Ground-state phase diagram of the Blume–Capel model on the quartz net

The infinite quartz net has sites (1,0,0), (0,1,1), (1,1,2), repeated with periods (2,0,0), (0,2,0) and (0,0,3), with metric R² = 2x² + 2xy + 2y² + z². Each site has a spin S = 0 or ±1, and H = Σ J SᵢSⱼ + Σ D Sᵢ², counting each pair once, with couplings labelled by symmetry class.

class | R² | example | pairs per site
1 | 3 | (1,0,0) to (0,1,1) | 2
3 | 7 | (−1,0,0) to (0,1,1) | 2

Bound the ground-state energy per site, E₀, for all real J₁, J₃ and D.

With spatial averages Q = ⟨S²⟩ and C = ⟨SᵢSⱼ⟩, the energy per site is E = DQ + 2J₁C₁ + 2J₃C₃. An inequality that holds in every state of a small cluster can be averaged over all the cluster's symmetry images. That makes it a linear constraint on these moments in any configuration, periodic or not. Below, a, b, c, … are the values on a cluster's sites, in order, and brackets give the classes of their pairs.

On the pair a (−1,0,0), b (0,1,1) [in class 3], the integer N = b−a has ⟨N⟩ = 0 and ⟨N²⟩ = 2Q − 2C₃, so N(N−1) ≥ 0 gives L₁ = Q − C₃ ≥ 0.
On the sites of L₁, a² + b² + 2ab ≥ 0 in all 3² states, so L₂ = Q + C₃ ≥ 0.
On the 5-site cluster a (1,0,0), b (1,2,0), c (0,1,1), d (2,1,1), e (1,1,2), add these lines, whose means follow the arrows:
  2(c² + d²) + a² + b² → 6Q
  −3(ac + bd) − 6(ce + de) → −18C₁
  3(ad + bc) → 6C₃
  2cd − 2ab → 0, in a further class 4, with R² = 8
Over 3⁵ states the least sum is −6, so L₃ = 1 + Q − 3C₁ + C₃ ≥ 0.
On the sites of L₃, add:
  2(c² + d²) + a² + b² → 6Q
  6(ce + de) + 3(ac + bd) → 18C₁
  −3(ad + bc) → −6C₃
  2cd − 2ab → 0, in class 4
Over 3⁵ states the least sum is −6, so L₄ = 1 + Q + 3C₁ − C₃ ≥ 0.
On the sites of L₃, add:
  6e² + 5(c² + d²) + a² + b² → 18Q
  −3(ac + bd) − 9(ce + de) → −24C₁
  3(ad + bc) → 6C₃
  2cd − 2ab → 0, in class 4
Over 3⁵ states the least sum is 0, so L₅ = 3Q − 4C₁ + C₃ ≥ 0.
On the sites of L₃, add:
  6e² + 5(c² + d²) + a² + b² → 18Q
  9(ce + de) + 3(ac + bd) → 24C₁
  −3(ad + bc) → −6C₃
  2cd − 2ab → 0, in class 4
Over 3⁵ states the least sum is 0, so L₆ = 3Q + 4C₁ − C₃ ≥ 0.

These, with the obvious 1 − Q ≥ 0, enclose a polytope with 7 vertices. As E is linear, its least value at a vertex bounds E₀ from below.

vertex | k with Lₖ = 0 | Q | C₁ | C₃ | E
I | 1, 3, 5 | 1 | 1 | 1 | 2J₁ + 2J₃ + D
II | 1, 2, 5, 6 | 0 | 0 | 0 | 0
III | 2, 4, 6 | 1 | −1 | −1 | D − 2J₁ − 2J₃
IV | 1, 4 | 1 | −1/3 | 1 | (6J₃ + 3D − 2J₁)/3
V | 1, 4, 6 | 2/3 | −1/3 | 2/3 | (4J₃ + 2D − 2J₁)/3
VI | 2, 3 | 1 | 1/3 | −1 | (2J₁ − 6J₃ + 3D)/3
VII | 2, 3, 5 | 2/3 | 1/3 | −2/3 | (2J₁ − 4J₃ + 2D)/3

Periodic structures realize these:
I: S = +1 everywhere.
II: S = 0 everywhere.
III: S = −1 where z ≡ 0 mod 2; otherwise S = +1 (6-site cell).
IV: S = +1 where x − y ≡ 0 mod 3; otherwise S = −1 (9-site cell).
V: S = −1 where x − y ≡ 0 mod 3; S = +1 for 1; otherwise S = 0 (9-site cell).
VI: S = −1 where 2x − 2y + 3z ≡ 0, 1, 2 mod 6; otherwise S = +1 (18-site cell).
VII: S = −1 where 2x − 2y + 3z ≡ 0, 1 mod 6; S = +1 for 3, 4; otherwise S = 0 (18-site cell).

As all 7 are realized, the bound is always exact. A realized vertex is a ground state wherever no adjacent vertex (in brackets) is lower:
I: 2J₁ + 2J₃ + D ≤ 0 (II), J₁ ≤ 0 (IV), J₁ + 3J₃ ≤ 0 (VI), 4J₁ + 10J₃ + D ≤ 0 (VII).
II: 2J₁ + 2J₃ + D ≥ 0 (I), D ≥ 2J₁ + 2J₃ (III), 2J₃ + D ≥ J₁ (V), J₁ + D ≥ 2J₃ (VII).
III: 2J₁ + 2J₃ ≥ D (II), J₁ + 3J₃ ≥ 0 (IV), 4J₁ + 10J₃ ≥ D (V), J₁ ≥ 0 (VI).
IV: J₁ ≥ 0 (I), J₁ + 3J₃ ≤ 0 (III), 2J₃ + D ≤ 0 (V).
V: J₁ ≥ 2J₃ + D (II), D ≥ 4J₁ + 10J₃ (III), 2J₃ + D ≥ 0 (IV).
VI: J₁ + 3J₃ ≥ 0 (I), J₁ ≤ 0 (III), 2J₃ ≥ D (VII).
VII: 4J₁ + 10J₃ + D ≥ 0 (I), 2J₃ ≥ J₁ + D (II), D ≥ 2J₃ (VI).

The last table starts from the box in which each moment has its own range, and admits the Lₖ by cluster size. It counts the region's vertices and those that a structure realizes. The searches whose results were kept took 0.1 s, with candidate clusters and inequalities already listed.

inequalities | vertices | realized | relative volume
none | 8 | 2 | 4.15
up to 2 sites | 6 | 2 | 2.08
up to 5 sites | 7 | 7 | 1.00